Particular solutions in a convex quadrilateral

The vertices are A(0, 0), B(7, 0), C(7, 3) and D(0, 1), anticlockwise. Enclose the lowest eigenvalues of the continuum −∇² with hard walls.

Bounds are rounded outwards (lower ones down, upper ones up), and the relative error ε is rounded up.

In polar coordinates about a corner, with θ = 0 on the next side and continuous across the polygon, write [ν] = J_ν(1.5r) sin νθ. If ν is a multiple of 180°/angle, this vanishes on both adjacent sides. The sum u of the terms below solves −∇²u = 1.5²u exactly, and is fitted to be small on the walls. Every fit starts from an accurate finite-element estimate of the level.

corner | angle | terms | r, θ at (5, 1) | value there
A | 90° | 0.06[2] − 0.03[4] − 0.03[6] | 5.099, 11.3° | −0.014
B | 90° | 0.27[2] − 0.24[4] + 0.05[6] | 2.236, 63.4° | 0.145
C | 74.05° | 2.01[2.431] + 1.13[4.861] | 2.828, 29.1° | 0.889
D | 105.95° | 0.1[1.699] − 0.5[3.398] + 0.19[5.097] | 5.000, 90.0° | −0.017

side | u at its midpoint, corner by corner | proved bound on its size along the side
AB | −0.159 + 0.167 = 0.008 | 0.021
BC | 0.0110 − 0.0189 = −0.0079 | 0.013
CD | −0.0224 + 0.0156 = −0.0068 | 0.011
DA | −0.0025 − 0.0040 = −0.0065 | 0.0070

On the disc of radius 1 about (5, 1), the angular mean of u is 1.003 J₀(1.5r), whose square integrates to 1.003²π×1²(J₀² + J₁²), with J₀ = 0.512 and J₁ = 0.558 at the rim. So ‖u‖ ≥ 1.34. Then ε = (wall maximum)√area/‖u‖ ≤ 0.021√14/1.34 ≤ 0.059, and Moler–Payne puts a level between 1.5²/(1 ± ε), in [2.12, 2.40]. It is λ₁, since finite elements prove λ₂ ≥ 3.50. Longer sums, with the wavenumber refitted, give:

terms | relative error ε | lower | upper | time
16 | 0.0068 | 2.234 | 2.266 | 0.2 s
24 | 0.00048 | 2.2487 | 2.2509 | 0.2 s
32 | 1.4×10⁻⁶ | 2.2498195 | 2.2498259 | 0.3 s
40 | 1.7×10⁻⁶ | 2.2498188 | 2.2498266 | 0.4 s
48 | 5.6×10⁻⁸ | 2.24982257 | 2.24982283 | 0.4 s

With one corner left out and all 32 terms placed at the others, ε is 0.0025 without D (ν = 1.699), 0.0021 without C (ν = 2.431), 3.7×10⁻⁷ without A (ν = 2) and 2.8×10⁻⁷ without B (ν = 2).

Higher levels are enclosed in the same way, and numbered by finite-element bounds on their neighbours.

level | the one before ≤ | the next ≥ | ε, 48 terms | enclosure
2 | 2.25 | 4.89 | 0.00033 | 3.5368 to 3.5393
3 | 3.54 | 6.43 | 0.015 | 4.88 to 5.04
4 | 4.97 | 6.91 | 0.14 | not identified